Lehmann's bounds on three ¹Σg⁺ levels of two electrons on six charges 1/2 (line, R = 3 bohr)

Two electrons move in the continuum around fixed point charges: X(1), X(2), X(3), X(4), X(5) and X(6) lie on a line in that order, with spacing R, where R = 3. In atomic units Ĥ = h₁ + h₂ + 1/r₁₂, with h = −∇²/2 − (1/2)/r_X(1) − (1/2)/r_X(2) − (1/2)/r_X(3) − (1/2)/r_X(4) − (1/2)/r_X(5) − (1/2)/r_X(6). Energies omit the Coulomb energy among the centres, 5·(1/4)/3 + 4·(1/4)/6 + 3·(1/4)/9 + 2·(1/4)/12 + (1/4)/15 = 0.725. The point group is D∞h, of whose rotations about the z axis only multiples of 45° are used to sort the states. In the sector ¹Σg⁺ (totally symmetric), the levels are E₀ ≤ E₁ ≤ …, with each multiplet counted once. Enclose the lowest few together.

Energy bounds are rounded outwards (lower ones and ρ down, upper ones up), and certified gaps are rounded up. Heights above E₀ and their percentages come from the printed bounds.

The states of h below −0.222 are counted by the eigenvalues above 1 of its Birman–Schwinger kernel. Expanding that in 1224 Sturmians, with a bound on the rest, shows that eigenvalue number 24 is at most 0.986, so there are only 23: 5×σg + 4×σu + 3×πu + 2×πg + δg + δu. Gaussian orbitals |i⟩ approximate those, and 2×σg + σu + πg more allow for correlation. Bounds on their residuals prove h ≥ Σ eᵢ|i⟩⟨i| − 0.222(1 − P), where P projects on all 28. These are the main ones used below, with their radius about the centre of charge, their mean inverse distance from each kind of centre (which shows where they sit) and their e:

orbital | √⟨r²⟩ | ⟨1/r_X(1)⟩ | ⟨1/r_X(2)⟩ | ⟨1/r_X(3)⟩ | e
1σg | 3.22 | 0.15 | 0.28 | 0.46 | −0.6982
1σu | 4.78 | 0.20 | 0.36 | 0.30 | −0.6281
2σg | 5.70 | 0.25 | 0.31 | 0.27 | −0.5487
2σu | 6.37 | 0.28 | 0.23 | 0.28 | −0.4604
3σg | 7.3 | 0.27 | 0.25 | 0.20 | −0.3651
4σg | 6.1 | 0.12 | 0.16 | 0.22 | −0.3409

Without repulsion a configuration has its bare energy, the sum of its e. A state with an electron outside P is only known to lie above −0.6982 − 0.222 = −0.9202, a ceiling on every bound from these orbitals. Bazley's projection restores part of the repulsion: by Cauchy–Schwarz, 1/r₁₂ is at least the operator that is (Q r₁₂ Q)⁻¹ on a set Q of configurations and 0 elsewhere, so that replacement lowers every level.

Alone in Q, a configuration is lifted by 1/⟨r₁₂⟩, which is less than its true ⟨1/r₁₂⟩, while the others stay at their bare energies. The lowest few are:

sector | configuration | bare | ⟨r₁₂⟩ | bare + 1/⟨r₁₂⟩ | ⟨1/r₁₂⟩
¹Σg⁺ | (1σg)² | −0.6982 − 0.6982 = −1.3964 | 4.068 | −1.15 | 0.336
¹Σg⁺ | (1σu)² | −0.6281 − 0.6281 = −1.2562 | 5.894 | −1.09 | 0.268
¹Σg⁺ | 1σg 2σg | −0.6982 − 0.5487 = −1.2469 | 5.648 | −1.07 | 0.282
¹Σg⁺ | (2σg)² | −0.5487 − 0.5487 = −1.0974 | 6.962 | −0.95 | 0.237
¹Σg⁺ | 1σu 2σu | −0.6281 − 0.4604 = −1.0885 | 6.633 | −0.94 | 0.260
¹Σg⁺ | 1σg 3σg | −0.6982 − 0.3651 = −1.0633 | 7.177 | −0.92 | 0.213
¹Σg⁺ | 1σg 4σg | −0.6982 − 0.3409 = −1.0391 | 6.447 | −0.88 | 0.201

That projection supplies a ρ ≤ Eₙ. Take the lowest n Ritz functions ψ of K correlated Gaussians, with upper bounds λ and residuals r = (Ĥ − λ)ψ. If their matrix of (Ĥ − x)(Ĥ − ρ) has k negative eigenvalues, then at least k levels lie between x and ρ, so Eₙ₋ₖ > x. That is Lehmann's bound. Even with half its kinetic energy, h is certified to stay above −0.95. So with T the electrons' kinetic energy and any s > 0, Ĥ + c ≥ (T + s)/2 for c = 1.9 + s/2. Dividing the product by Ĥ + c gives a weighted bound, in which (ρ + c)μ takes the place of ‖r‖² when x is near λ, for a certified μ ≥ 2⟨r|(T + s)⁻¹|r⟩. For comparison, "one by one" estimates the gap from applying that to single functions from the top down, each taking as its ρ the better of the result for the level above and Bazley's bound on it.

¹Σg⁺ has 7·8/2 (σg⊗σg) + 5·6/2 (σu⊗σu) + 3·4/2 (πu⊗πu) + 3·4/2 (πg⊗πg) + 1·2/2 (δg⊗δg) + 1·2/2 (δu⊗δu) = 57 configurations. With Q made from the lowest orbitals:

orbitals | size of Q | E₀ ≥ | E₁ ≥ | E₂ ≥ | E₃ ≥
1 | 1 | −1.2562 | −1.2469 | −1.1506 | −1.0974
2 | 2 | −1.2469 | −1.1677 | −1.0974 | −1.0885
3 | 4 | −1.1790 | −1.0885 | −1.0633 | −1.0583
4 | 6 | −1.1789 | −1.0633 | −1.0618 | −1.0391
7 | 10 | −1.1783 | −1.0609 | −1.0391 | −1.0057
11 | 18 | −1.1778 | −1.0602 | −1.0051 | −0.9356
23 | 36 | −1.1776 | −1.0595 | −1.0043 | −0.9343
25 | 47 | −1.1773 | −1.0589 | −1.0041 | −0.9340
28 | 57 | −1.1773 | −1.0587 | −1.0039 | −0.9336

Take n = 3, ρ = −0.934, s = 0.5 and c = 2.15. In brackets is each Ritz value's gap to its weighted lower bound, with both rounded outwards:

K | λ₀ | λ₁ | λ₂ | seconds
6 | −1.157 (0.626) | −1.018 (0.453) | −0.961 (0.339) | 0.4
12 | −1.166 (0.220) | −1.041 (0.234) | −0.985 (0.254) | 0.9
24 | −1.1730 (0.0271) | −1.0504 (0.0970) | −0.9963 (0.1285) | 1.8
48 | −1.1751 (0.0068) | −1.0534 (0.0220) | −0.9999 (0.0374) | 4.9
96 | −1.1756 (0.0012) | −1.0543 (0.0035) | −1.0007 (0.0080) | 17
192 | −1.17570 (0.00015) | −1.05449 (0.00042) | −1.00088 (0.00096) | 73

At K = 192, the certified gaps compare with the estimates from the matrix's diagonal alone:

level | ‖r‖²/(ρ − λ) | unweighted gap | μ(ρ + c)/(ρ − λ) | weighted gap | one by one
E₀ | 0.00505/0.24170 ≈ 0.021 | 0.021 | 2.68×10⁻⁵·1.216/0.24170 ≈ 0.00013 | 0.00015 | 0.00024
E₁ | 0.00557/0.12049 ≈ 0.046 | 0.047 | 4.06×10⁻⁵·1.216/0.12049 ≈ 0.00041 | 0.00042 | 0.00089
E₂ | 0.00631/0.06688 ≈ 0.094 | 0.095 | 5.21×10⁻⁵·1.216/0.06688 ≈ 0.00095 | 0.00096 | 0.00095

level | leading configurations (uncertified) | best enclosure | height above E₀
E₀ | (1σg)² 51%, (1σu)² 26% | [−1.17585, −1.17570] | —
E₁ | (1σg)² 29%, (1σu)² 21% | [−1.05491, −1.05449] | [0.12079, 0.12136] (±0.24%)
E₂ | 1σg 2σg 36%, 1σg 3σg 31% | [−1.00184, −1.00088] | [0.17386, 0.17497] (±0.32%)